Free energy of the Ising antiferromagnet on a two-dimensional net with coordination 3 and 5

The infinite net has sites A, B, C and D in each cell (x,y). The bonds are A–B, A–C(−1,0), A–D, A–D(−1,0), A–D(0,−1), B–C, B–D, C–D and their translates, where a bare letter means cell 0. Each site has a spin + or −, and δᵢⱼ is 1 for equal spins and 0 otherwise. The Boltzmann weight has a factor (1/2)^δᵢⱼ for each bond. Up to a shift of the energy's zero, that is H = −ΣJσᵢσⱼ with βJ = −0.347. Z sums these weights on a box of N sites with free boundaries. Bound p = lim (ln Z)/N, which is −βf per site.

Bounds are rounded outwards (lower ones down, upper ones up). Gaps and percentages come from the printed numbers.

Give the states +, − independent probabilities (2/3, 1/3) on A; (1/2, 1/2) on B and C; (1/3, 2/3) on D. By Gibbs–Bogoliubov, p is at least any state's entropy plus its mean log weight, here 0.6648 + (23/24) ln(1/2), so p ≥ 0.0005.

Order the sites by y, then x, then letter, and write the weight as a product of one factor W per site, which depends on that site and on a few earlier ones, its shield. Summing over the last site turns its W into a number R(shield), and so on backwards, so each site multiplies Z by between min R and max R. Moving a positive factor from some sites in one W to their translates in another leaves p unchanged, and can make R more even. Each site is numbered 0, and its shield 1, 2, … is the first k of its list, but always includes those before the semicolon, with which it interacts.
A: D(−1,0), C(−1,0), D(0,−1); D(1,−1), D(2,−1), D(3,−1), D(−2,0), D(4,−1), D(−3,0), D(5,−1)
B: A; D(1,−1), D(2,−1), D(−1,0), D(3,−1), D(−2,0), D(4,−1), D(−3,0), D(5,−1), D(−4,0)
C: B; D(1,−1), A, D(2,−1), D(−1,0), D(3,−1), D(−2,0), D(4,−1), D(−3,0), D(5,−1)
D: C, B, A; D(1,−1), D(−1,0), D(2,−1), D(3,−1), D(−2,0), D(4,−1), D(−3,0)
Shield states are listed up to reversing all spins.

With nothing moved, only the sites that interact with site 0 matter.
A: W = (1/2)^(δ₀₁ + δ₀₂ + δ₀₃), so R(+++) = 1/8 + 1 = 9/8, R(++−) = R(+−+) = R(+−−) = 1/4 + 1/2 = 3/4.
B: W = (1/2)^δ₀₁, and R = 1/2 + 1 = 3/2 always.
C: W = (1/2)^δ₀₁, and R = 1/2 + 1 = 3/2 always.
D: W = (1/2)^(δ₀₁ + δ₀₂ + δ₀₃), so R(+++) = 1/8 + 1 = 9/8, R(++−) = R(+−+) = R(+−−) = 1/4 + 1/2 = 3/4.
Hence 3/4 × 3/2 × 3/2 × 3/4 ≤ e^(4p) ≤ 9/8 × 3/2 × 3/2 × 9/8, and 0.058 ≤ p ≤ 0.262.

At k = 1, move factors from 1,2 of A to 0,1 of D; 2,3 of D to 0,1 of B and 1,2 of D to 0,1 of C.
A: W = (1/2)^(δ₀₁ + δ₀₂ + δ₀₃) · (2/3)^δ₁₂, so R(+++) = R(+−+) = R(+−−) = 1/12 + 2/3 = 3/4, R(++−) = 1/6 + 1/3 = 1/2.
B: W = (1/2)^δ₀₁ · (5/4)^δ₀₁, and R = 5/8 + 1 = 13/8 always.
C: W = (1/2)^δ₀₁ · (9/8)^δ₀₁, and R = 9/16 + 1 = 25/16 always.
D: W = (1/2)^(δ₀₁ + δ₀₂ + δ₀₃) · (3/2)^δ₀₁ · (4/5)^δ₂₃ · (8/9)^δ₁₂, so R(+++) = 2/15 + 32/45 = 38/45, R(++−) = 1/3 + 4/9 = 7/9, R(+−+) = 3/8 + 1/2 = 7/8, R(+−−) = 3/5 + 1/5 = 4/5.
Hence 1/2 × 13/8 × 25/16 × 7/9 ≤ e^(4p) ≤ 3/4 × 13/8 × 25/16 × 7/8, and −0.004 ≤ p ≤ 0.128.

At k = 2, move factors from 2,3 of A to 0,2 of C; 1,2 of A to 0,1 of D; 1,2 of C to 0,2 of B; 2,3 of D to 0,1 of B and 1,2 of D to 0,1 of C.
A: W = (1/2)^(δ₀₁ + δ₀₂ + δ₀₃) · (9/11)^(δ₁₂ + δ₂₃), so R(+++) = 81/968 + 81/121 = 729/968, R(++−) = R(+−−) = 9/44 + 9/22 = 27/44, R(+−+) = 1/4 + 1/2 = 3/4.
B: W = (1/2)^δ₀₁ · (15/16)^δ₀₂ · (5/4)^δ₀₁, so R(++) = 75/128 + 1 = 203/128, R(+−) = 5/8 + 15/16 = 25/16.
C: W = (1/2)^δ₀₁ · (11/9)^δ₀₂ · (16/15)^δ₁₂ · (7/6)^δ₀₁, so R(++) = 308/405 + 16/15 = 148/81, R(+−) = 7/12 + 11/9 = 65/36.
D: W = (1/2)^(δ₀₁ + δ₀₂ + δ₀₃) · (11/9)^δ₀₁ · (4/5)^δ₂₃ · (6/7)^δ₁₂, so R(+++) = 11/105 + 24/35 = 83/105, R(++−) = 11/42 + 3/7 = 29/42, R(+−+) = 11/36 + 1/2 = 29/36, R(+−−) = 22/45 + 1/5 = 31/45.
Hence 27/44 × 25/16 × 65/36 × 31/45 ≤ e^(4p) ≤ 729/968 × 203/128 × 148/81 × 29/36, and 0.044 ≤ p ≤ 0.142.

At k = 3, move factors from 2,3 of A to 0,2 of C; 1,2 of A to 0,1 of D; 1,2 of C to 0,2 of B; 1,3 of C to 0,1 of B; 2,3 of D to 0,1 of B; 1,2 of D to 0,1 of C and 1,3 of D to 0,3 of C.
A: W = (1/2)^(δ₀₁ + δ₀₂ + δ₀₃) · (9/11)^(δ₁₂ + δ₂₃), so R(+++) = 81/968 + 81/121 = 729/968, R(++−) = R(+−−) = 9/44 + 9/22 = 27/44, R(+−+) = 1/4 + 1/2 = 3/4.
B: W = (1/2)^δ₀₁ · (17/18)^δ₀₂ · (24/25)^δ₀₁ · (16/13)^δ₀₁, so R(+++) = R(++−) = 0.558 + 1 = 1.558, R(+−+) = R(+−−) = 0.591 + 0.944 = 1.535.
C: W = (1/2)^δ₀₁ · (11/9)^δ₀₂ · (18/17)^δ₁₂ · (25/24)^δ₁₃ · (15/13)^(δ₀₁ + δ₀₃), so R(+++) = 0.897 + 1.103 = 2.000, R(++−) = 0.7466 + 1.2217 ≈ 1.968, R(+−+) = 0.6934 + 1.2731 ≈ 1.967, R(+−−) = 0.577 + 1.410 = 1.987.
D: W = (1/2)^(δ₀₁ + δ₀₂ + δ₀₃) · (11/9)^δ₀₁ · (13/16)^δ₂₃ · (13/15)^(δ₁₂ + δ₁₃), so R(+++) = 0.0932 + 0.6103 = 0.7035, R(++−) = R(+−+) = 0.2648 + 0.4333 = 0.6981, R(+−−) = 0.49653 + 0.20313 ≈ 0.6997.
Hence, rounding outwards, 27/44 × 1.535 × 1.966 × 0.6981 ≤ e^(4p) ≤ 729/968 × 1.558 × 2.001 × 0.7036, and 0.064 ≤ p ≤ 0.126.

Next, arbitrary moved factors are optimized for each side separately, the lower one by a local search. The upper bound is then the Markov entropy decomposition, which replaces the entropy per site by that of a site given its shield. Gaps are relative to Δ = p, the gain over uniformly random states, which is 0.0945 at the midpoint of the best bounds.
k | shield states | p ≥ | p ≤ | gap/Δ | time
1 | 10 | 0.058 | 0.125 | 71% | 0.1 s
2 | 12 | 0.063 | 0.125 | 66% | 0.2 s
3 | 16 | 0.072 | 0.115 | 46% | 0.2 s
4 | 32 | 0.0934 | 0.0956 | 2.3% | 0.2 s
6 | 128 | 0.094459 | 0.094542 | 0.088% | 0.4 s
8 | 512 | 0.0944984 | 0.0945024 | 0.0042% | 2 s
10 | 2,048 | 0.09450029 | 0.09450052 | 0.00024% | 10 s

The Bethe approximation, 0.1178, lies 25% of Δ above the best upper bound. At k = 8, the upper bound is 0.262 with nothing moved, no better with one-site factors, 0.095299 with pairs, no better with triples and 0.0945024 with four-site factors, as with all factors.

The local distribution that attains the k = 10 upper bound has, uncertified, ⟨δᵢⱼ⟩ = 0.378, against 0.479 in the product state. With the weight (1/2)^(δᵢⱼ) changed to w^(δᵢⱼ), the bounds on p are these.
w | product state ≥ | k = 8 ≥ | k = 8 ≤
1/5 | −0.656 | −0.52069 | −0.52055
1/3 | −0.320 | −0.194656 | −0.194623
2/5 | −0.188 | −0.068708 | −0.068692
1/2 | 0.0005 | 0.0944984 | 0.0945024
3/5 | 0.182 | 0.23672508 | 0.23672588
2/3 | 0.287 | 0.32318962 | 0.32318984
4/5 | 0.470 | 0.48146822 | 0.48146823